Anticommutation bounds for the Kitaev model in a field on a 12-site fragment of the honeycomb lattice

With Pauli matrices X, Y, Z on 12 sites, H is the sum of
3XᵢXⱼ on i–j = 2–4, 6–7, 8–10
2YᵢYⱼ on i–j = 1–2, 3–5, 4–6, 7–9, 10–11
ZᵢZⱼ on i–j = 2–3, 5–7, 6–8, 9–11, 10–12
−Zᵢ on every site
Bound its lowest eigenvalue E₀.

Bounds, including those on the stars' eigenvalues, are rounded outwards (lower ones down, upper ones up). Percentages come from the printed bounds.

The 25 terms alone give E₀ ≥ −3×3 − 5×2 − 17×1 = −36. If strings P anticommute in pairs, (Σ cP)² = Σ c². Split H into such groups, and add up their minima:
  3X₂X₄ + 2Y₁Y₂ − Z₂ ≥ −√14
  3X₆X₇ + 2Y₇Y₉ + Z₅Z₇ ≥ −√14
  3X₈X₁₀ + 2Y₁₀Y₁₁ − Z₁₀ ≥ −√14
  2Y₃Y₅ − Z₃ ≥ −√5
  2Y₄Y₆ − Z₆ ≥ −√5
  the 12 terms left, one by one, ≥ −12
So E₀ ≥ −3×√14 − 2×√5 − 12×1 ≥ −27.698.

Halving some terms between two groups does better:
  1.5X₂X₄ + Y₁Y₂ − Z₂ ≥ −√4.25
  1.5X₂X₄ + Y₄Y₆ − Z₄ ≥ −√4.25
  1.5X₆X₇ + Y₄Y₆ − Z₆ ≥ −√4.25
  1.5X₆X₇ + Y₇Y₉ + Z₅Z₇ ≥ −√4.25
  1.5X₈X₁₀ + Y₁₀Y₁₁ + Z₁₀Z₁₂ ≥ −√4.25
  1.5X₈X₁₀ + Y₁₀Y₁₁ − Z₁₀ ≥ −√4.25
  Y₁Y₂ − Z₁ ≥ −√2
  Y₃Y₅ + Z₂Z₃ ≥ −√2
  Y₃Y₅ − Z₃ ≥ −√2
  Y₇Y₉ − Z₉ ≥ −√2
  the 7 terms left, one by one, ≥ −7
So E₀ ≥ −6×√4.25 − 4×√2 − 7×1 ≥ −25.027.

Or split H into stars, each with the field on a site and half of each of its bonds. Their lowest eigenvalues are at least −1.415 for {1}, −2.346 for {2,6,7,10}, −1.803 for {3,5,9,11}, −2.062 for {4}, −2.122 for {8} and −1.5 for {12}, so E₀ ≥ −23.695.

From above, take a stabilizer state with Z₁ = Z₃ = Z₅ = Z₈ = Z₉ = Z₁₂ = +1 and X₂X₄ = X₆X₇ = Y₁₀Y₁₁ = −1. The other 16 terms average 0, as each anticommutes with one of these (X₈X₁₀ with Z₈, Y₁Y₂ with Z₁, Y₃Y₅ with Z₃, Y₄Y₆ with X₂X₄, Y₇Y₉ with Z₉, Z₂Z₃ with X₂X₄, Z₅Z₇ with X₆X₇, Z₆Z₈ with X₆X₇, …). So E₀ ≤ −2×3 − 2 − 6×1 = −14.

A Lanczos vector on 4096 states certifies E₀ ≤ −18.14863. Relative to that upper bound, the groups are 38% off, the stars 31% and the stabilizer state 23%. A moment bound minimizes ⟨H⟩ requiring only ⟨O†O⟩ ≥ 0, for O in the span of 1 and:
  the 36 single Paulis (116 moments after symmetry): E₀ ≥ −25.510, 41% off
  the 25 terms, knowing only which anticommute (Lovász): E₀ ≥ −23.192, 28% off
  the terms, with their true products (276 moments): E₀ ≥ −18.973, 4.5% off
  + all strings on a site or bond (1010 moments, 0.6 s): E₀ ≥ −18.443, 1.6% off
  + products of touching terms (1297 moments, 1 s): E₀ ≥ −18.234, 0.47% off

Uncertified means of each type of term:
term | Lovász | last relaxation | a ground state
XX | −0.610 | −0.728 | −0.730
YY | −0.495 | −0.613 | −0.604
ZZ | −0.714 | 0.050 | 0.099
Z | 0.765 | 0.483 | 0.503